The mean square radius and kinetic energy of a valence electron in Hellmann's pseudopotential, for l = 2

One particle moves in the 3D continuum with H = −½∇² + V, where V = −1/r + exp(−r)/(2r). Its lowest state with angular momentum l = 2 is ψ, with energy E₀. Enclose the mean square radius ⟨r²⟩ and the kinetic energy ⟨T⟩, using trial functions that are r² exp(−κr) times a polynomial of n terms. Bounds are rounded outwards. Widths are taken from the printed bounds; other table entries, intermediate steps and diagnostics use unrounded values.

The bound τ is rounded up, except where it multiplies another number. The table's energies E and the margin after “within” are rounded up too.

The core term is positive, so V ≥ −1/r, and the second l = 2 level is at least that Coulomb problem's, β = −1/32.

Take the radial trial function φ = g = r² exp(−r/3). Averages over the density g²r² are [rᵏ exp(−μr)] = (8/98415)(k + 6)!/(2/3 + μ)^(k + 7). Hφ = hg, with h = −1/18 + exp(−r)/(2r). So E = [h] = −1/18 + 32/140625 = −1729/31250 = −0.055328, and [h²] = 1/324 − 32/1265625 + 1/276480 ≈ 0.00306475, which before rounding leaves the variance σ² ≈ 3.5651×10⁻⁶. By Temple and Eckart, φ's angle to ψ has tan θ ≤ τ = σ/(β − E) = 0.0018882/0.024078 ≈ 0.07842.

A small angle alone does not bound an unbounded A. But expanding ⟨ψ|A|φ⟩ about either state shows that their means differ by at most τ(Δ + Δ_ψ), where Δ and Δ_ψ are the standard deviations of A in φ and ψ. For A = r², φ has ⟨A⟩ = 126 and ⟨A²⟩ = 25515, so Δ = 98.18. The gap limits ψ's spread: Aψ's excited part has the energy ½⟨A′²⟩, so Δ_ψ² ≤ ⟨A′²⟩/(2(β − E)) = 83.06⟨r²⟩. The unknown X = ⟨r²⟩ then obeys X ≤ 133.7 + 0.7147√X, so X ≤ 142.3. From below, A ≥ 0 is enough (Weinhold): ⟨A⟩ ≥ ⟨ψ|A|φ⟩²/126.0 ≥ (126.0 − 0.07842×98.18)²/(126.0(1 + τ²)) ≈ 110.3.

Take A = T. For l = 2, the kinetic energy T obeys T/2 − 1/r ≥ −1/9, so T ≤ 2(H + 1/9). The error δ = φ − ψ cos θ has ‖δ‖² ≤ τ²/(1 + τ²) = 0.006113 and, by Temple, ⟨δ|H − E₀|δ⟩ = E − E₀ ≤ σ²/(β − E) = 0.0001481. So ⟨δ|T|δ⟩ ≤ 2(0.000148 + 0.00611×0.05578) < 0.000979. In φ, ⟨A⟩ = 1/18 ≈ 0.05556, and since √⟨A⟩ is a norm, cos θ √⟨A⟩ in ψ is within 0.0313 of 0.2357. That gives [0.0417, 0.0718].

Each row takes the round κ with the least τ, in a range set by a numerical estimate of ⟨r⟩, with round coefficients up to n = 2 and Ritz vectors beyond, all evaluated in exact rationals. The times leave out the search:
n | κ | ms | E | σ | τ | ⟨r²⟩ in φ | in ψ | ⟨T⟩ in φ | in ψ
1 | 1/3 | 0.3 | −0.0553280 | 0.00189 | 0.0785 | 126.0 | [110, 143] | 0.05556 | [0.0417, 0.0718]
2 | 3/10 | 0.7 | −0.0553224 | 0.00141 | 0.0588 | 130.6 | [118, 143] | 0.05306 | [0.0428, 0.0647]
3 | 3/8 | 2 | −0.0553343 | 0.00137 | 0.0571 | 127.2 | [115, 139] | 0.05459 | [0.0444, 0.0660]
4 | 2/5 | 5 | −0.0553368 | 0.000705 | 0.0293 | 127.6 | [121, 134] | 0.05456 | [0.0492, 0.0603]
6 | 1/2 | 6 | −0.0553369 | 0.000249 | 0.0104 | 127.5 | [125.4, 129.7] | 0.05458 | [0.0526, 0.0566]
8 | 1/2 | 8 | −0.0553371 | 1.20×10⁻⁵ | 0.000498 | 127.59 | [127.49, 127.70] | 0.05457 | [0.05447, 0.05467]
12 | 1/2 | 16 | −0.0553371 | 2.65×10⁻⁶ | 0.000111 | 127.592 | [127.570, 127.615] | 0.054568 | [0.054547, 0.054589]

The last intervals are 0.035% and 0.077% of their middles wide. Finite differences (uncertified) give ⟨r²⟩ = 127.6 and ⟨T⟩ = 0.05457, and the rest of the spectrum from −0.0311, so β keeps 99% of the gap. The worked φ's true tan θ is 0.010, against 0.079. For ⟨r²⟩, the true Δ_ψ is 99.0, against the last row's bound of 103.